Handy–Bessis bounds for the well 2 exp(2x) + 0.5 exp(x) + 2 exp(−x) + exp(−2x)

A particle on the whole line has H = p² + V, with V = 2 exp(2x) + 0.5 exp(x) + 2 exp(−x) + exp(−2x) and ħ = 2m = 1. Bound the lowest level, E₀.

Bounds, including derived ones, are rounded outwards (lower ones down, upper ones up). Widths come from the printed numbers.

In z = eˣ the potential is 2z² + 0.5z + 2z⁻¹ + z⁻², and a prime is d/dx = z d/dz. The lowest state has no node, so μₜ = ∫zᵗψ dx are the moments of a positive measure. For a test function h, (H − E)h = R with
  R = −h″ + (2z² + 0.5z + 2z⁻¹ + z⁻² − E)h.
At E = E₀, ∫Rψ dx = 0. Taking h = zᵗ for any integer t gives
  2μₜ₊₂ + 0.5μₜ₊₁ − [t² + E]μₜ + 2μₜ₋₁ + μₜ₋₂ = 0
With μ₀ = 1, in terms of E, μ₁, μ₋₁ and μ₂,
  μ₋₂ = E − 0.5μ₁ − 2μ₋₁ − 2μ₂
  μ₋₃ = −0.5 − 2E − μ₁ + 5μ₋₁ + Eμ₋₁ + 4μ₂
  μ₃ = −1 + 0.5μ₁ + 0.5Eμ₁ − 0.5μ₋₁ − 0.25μ₂
  μ₋₄ = −1 + 8E + E² − 0.5Eμ₁ − 18.5μ₋₁ − 4Eμ₋₁ − 16μ₂ − 2Eμ₂

Their Hankel matrix must be positive, also when weighted by z. Where that fails, some h has R > 0, which the integral above forbids at E₀. At E = 6.6,
  h = z² − 10z + 31.3 − 14z⁻¹ + 2z⁻²
  h″ = 4z² − 10z − 14z⁻¹ + 8z⁻²
  R = 2z⁴ − 19.5z³ + 47z² + 65.65z − 228.58 + 160z⁻¹ − 17.9z⁻² − 10z⁻³ + 2z⁻⁴
R is positive for z > 0, with minimum 0.49 at z ≈ 0.950. As h > 0 too, the local energy E + R/h exceeds E, and E₀ > 6.6 (Barta).
At E = 10.5,
  h = z³ − 12z² + 52z − 89.5 + 51z⁻¹ − 11.6z⁻² + z⁻³
  h″ = 9z³ − 48z² + 52z + 51z⁻¹ − 46.4z⁻² + 9z⁻³
  R = 2z⁵ − 23.5z⁴ + 78.5z³ + 23z² − 563.75z + 1034.05 − 717.3z⁻¹ + 181.2z⁻² + 8.3z⁻³ − 9.6z⁻⁴ + z⁻⁵
R is positive for z > 0, with minimum 0.68 at z ≈ 1.83. Here h changes sign at z ≈ 0.402 and 2.57. Kept only where h < 0, so that hR < 0, the test function is a trial state of energy below E, so E₀ < 10.5.
The table has the best bounds found as more moments are used, each with an exactly checked h. Diagonalization guides the search for E. The interval's width is relative to the first excitation energy, E₁ − E₀ ≈ 6.09.

moments | matrix size | E₀ | width | seconds
z⁻² to z² | 3 | ≥ 5.4 | — | 0.01
z⁻³ to z³ | 4 | ≥ 5.4 | — | 0.02
z⁻⁴ to z⁴ | 5 | ≥ 7.1 | — | 0.02
z⁻⁵ to z⁵ | 6 | [7.1, 9.9] | 0.46 | 0.03
z⁻⁶ to z⁶ | 7 | [7.99, 9.9] | 0.31 | 0.03
z⁻⁷ to z⁷ | 8 | [7.99, 8.60] | 0.10 | 0.04
z⁻⁸ to z⁸ | 9 | [8.26, 8.60] | 0.056 | 0.05
z⁻¹⁰ to z¹⁰ | 11 | [8.339, 8.413] | 0.012 | 0.09
z⁻¹² to z¹² | 13 | [8.356, 8.375] | 0.0031 | 0.1
z⁻¹⁴ to z¹⁴ | 15 | [8.3612, 8.3660] | 7.9×10⁻⁴ | 0.2
z⁻¹⁶ to z¹⁶ | 17 | [8.36245, 8.3638] | 2.2×10⁻⁴ | 0.2

With moments from z⁻⁷ to z⁷: without the matrix weighted by z, only E₀ ≥ 1.8 is found.

E₀ is concave in the coefficient of z in V, with slope ⟨z⟩. The same method gives E₀ ≥ 8.1566 at 0.3 and E₀ ≥ 8.5659 at 0.7. The chords to E₀ ≤ 8.3638 at 0.5 put ⟨z⟩ in [1.010, 1.036], and diagonalization gives 1.023.

Let E* be the lowest level for V = 2 exp(2x) + 0.25 exp(x) + 2 exp(−x) + exp(−2x). With test functions h,
  R = −h″ + (2z² + 0.25z + 2z⁻¹ + z⁻² − E)h
  2μₜ₊₂ + 0.25μₜ₊₁ − [t² + E]μₜ + 2μₜ₋₁ + μₜ₋₂ = 0
  μ₋₂ = E − 0.25μ₁ − 2μ₋₁ − 2μ₂
  μ₋₃ = −0.25 − 2E − 1.5μ₁ + 5μ₋₁ + Eμ₋₁ + 4μ₂
  μ₃ = −1 + 0.5μ₁ + 0.5Eμ₁ − 0.5μ₋₁ − 0.125μ₂
At E = 6.4,
  h = z² − 10z + 29 − 13z⁻¹ + 2z⁻²
  h″ = 4z² − 10z − 13z⁻¹ + 8z⁻²
  R = 2z⁴ − 19.75z³ + 45.1z² + 57.25z − 203.85 + 144.7z⁻¹ − 17.8z⁻² − 9z⁻³ + 2z⁻⁴
R is positive for z > 0, with minimum 0.49 at z ≈ 0.947. Also h > 0, so E* > 6.4.
At E = 10,
  h = z³ − 12z² + 52z − 89.7 + 51.3z⁻¹ − 11.7z⁻² + z⁻³
  h″ = 9z³ − 48z² + 52z + 51.3z⁻¹ − 46.8z⁻² + 9z⁻³
  R = 2z⁵ − 23.75z⁴ + 82z³ + 3.6z² − 514.825z + 978.425 − 692.625z⁻¹ + 176.95z⁻² + 8.9z⁻³ − 9.7z⁻⁴ + z⁻⁵
R is positive for z > 0, with minimum 0.56 at z ≈ 1.82. Here h changes sign at z ≈ 0.400 and 2.60, so E* < 10.
Moments from z⁻¹⁶ to z¹⁶ put E* in [8.1048, 8.1062], and E* − E₀ in [−0.25900, −0.25625].